The order of the low levels of BeLiHe⁷⁺ (line with spacings R and 3R/2, R = 0.8 bohr)

Two electrons move in the continuum around fixed nuclei: He, Li and Be lie on a line in that order, with spacings R and 3R/2, where R = 0.8. In atomic units Ĥ = h₁ + h₂ + 1/r₁₂, with h = −∇²/2 − 2/r_He − 3/r_Li − 4/r_Be. Energies omit the nuclear repulsion, 6/0.8 + 12/1.2 + 8/2 = 21.5. The point group is C∞v, of whose rotations about the z axis only multiples of 45° are used to sort the states. Levels are numbered 1¹Σ⁺, 2¹Σ⁺, … in each sector. How much of their order can be proved?

Bounds are rounded outwards (lower ones down, upper ones up). Gaps come from the printed numbers.

The states of h below −2.92 are counted by the eigenvalues above 1 of its Birman–Schwinger kernel. Expanding that in 1518 Sturmians, with a bound on the rest, shows that eigenvalue number 16 is at most 0.97, so there are only 15: 7×σ + 3×π + δ. Gaussian orbitals |i⟩ approximate those, and 3×π + 4×σ + δ more allow for correlation. Bounds on their residuals prove h ≥ Σ eᵢ|i⟩⟨i| − 2.92(1 − P), where P projects on all 27. These are the main ones used below, with their radius about the centre of charge, their mean inverse distance from each kind of centre (which shows where they sit) and their e:

orbital | √⟨r²⟩ | ⟨1/r_He⟩ | ⟨1/r_Li⟩ | ⟨1/r_Be⟩ | e
1σ | 0.880 | 0.56 | 1.05 | 3.68 | −11.654
2σ | 0.729 | 1.34 | 2.90 | 1.15 | −10.143
3σ | 1.19 | 2.10 | 1.36 | 0.80 | −6.446
1π | 1.12 | 0.73 | 1.06 | 0.95 | −5.561
4σ | 1.4 | 0.70 | 1.17 | 0.95 | −4.716

Without repulsion a configuration has its bare energy, the sum of its e. A state with an electron outside P is only known to lie above −11.654 − 2.92 = −14.574, a ceiling on every bound from these orbitals. Bazley's projection restores part of the repulsion: by Cauchy–Schwarz, 1/r₁₂ is at least the operator that is (Q r₁₂ Q)⁻¹ on a set Q of configurations and 0 elsewhere, so that replacement lowers every level. Here Q holds all 729 products, and the true Ĥ in the same space gives upper bounds (12 s). Each gap is relative to the level's distance below the one-electron ion at −11.643.

level | leading configuration (uncertified) | its bare energy | lower | upper | gap
1¹Σ⁺ | (1σ)² 72% | −11.654 − 11.654 = −23.308 | −21.613 | −21.505 | 1.1%
1³Σ⁺ | 1σ 2σ over 99% | −11.654 − 10.143 = −21.797 | −21.000 | −20.974 | 0.28%
2¹Σ⁺ | 1σ 2σ 70% | −11.654 − 10.143 = −21.797 | −20.462 | −20.262 | 2.3%
3¹Σ⁺ | (2σ)² 96% | −10.143 − 10.143 = −20.286 | −18.688 | −18.541 | 2.1%
2³Σ⁺ | 1σ 3σ 98% | −11.654 − 6.446 = −18.100 | −17.423 | −17.394 | 0.50%
4¹Σ⁺ | 1σ 3σ 95% | −11.654 − 6.446 = −18.100 | −17.340 | −17.275 | 1.2%
1³Π | 1σ 1π 97% | −11.654 − 5.561 = −17.215 | −16.386 | −16.361 | 0.53%
1¹Π | 1σ 1π 94% | −11.654 − 5.561 = −17.215 | −16.323 | −16.285 | 0.82%
3³Σ⁺ | 1σ 4σ 51% | −11.654 − 4.716 = −16.370 | −15.642 | −15.603 | 0.98%
4³Σ⁺ | 2σ 3σ 52% | −10.143 − 6.446 = −16.589 | −15.624 | −15.589 | 0.89%
5¹Σ⁺ | 1σ 4σ 89% | −11.654 − 4.716 = −16.370 | −15.568 | −15.505 | 1.6%

The same calculation puts every other level at −15.353 or above, so exactly 5·1 + 1·2 + 4·3 + 1·6 = 25 states lie lower, counting each level's spin and spatial degeneracy. The proved order is 1¹Σ⁺ < 1³Σ⁺ < 2¹Σ⁺ < 3¹Σ⁺ < 2³Σ⁺ < 4¹Σ⁺ < 1³Π < 1¹Π < {3³Σ⁺, 4³Σ⁺} < 5¹Σ⁺, with overlapping enclosures in braces.

Separate Temple–Lehmann bounds with correlated Gaussians narrow 1¹Σ⁺ to [−21.511296, −21.510882], 1³Σ⁺ to [−20.9759507, −20.9758561] and 1³Π to [−16.36577, −16.36362].

Where one configuration makes up at least half of both a triplet and a singlet of the same symmetry, the best of these enclosures test Hund's rule. The means are those of the pure configuration in each spin:

configuration | levels | ⟨r₁₂⟩ | ⟨1/r₁₂⟩ | singlet − triplet | lower level
1σ 2σ | 1³Σ⁺, 2¹Σ⁺ | 1.35, 1.12 | 0.817, 1.31 | [0.5138561, 0.7139507] | triplet
1σ 3σ | 2³Σ⁺, 4¹Σ⁺ | 1.70, 1.66 | 0.717, 0.860 | [0.054, 0.148] | triplet
1σ 1π | 1³Π, 1¹Π | 1.32, 1.25 | 0.888, 1.02 | [0.04062, 0.08077] | triplet
1σ 4σ | 3³Σ⁺, 5¹Σ⁺ | 1.51, 1.50 | 0.787, 0.916 | [0.035, 0.137] | triplet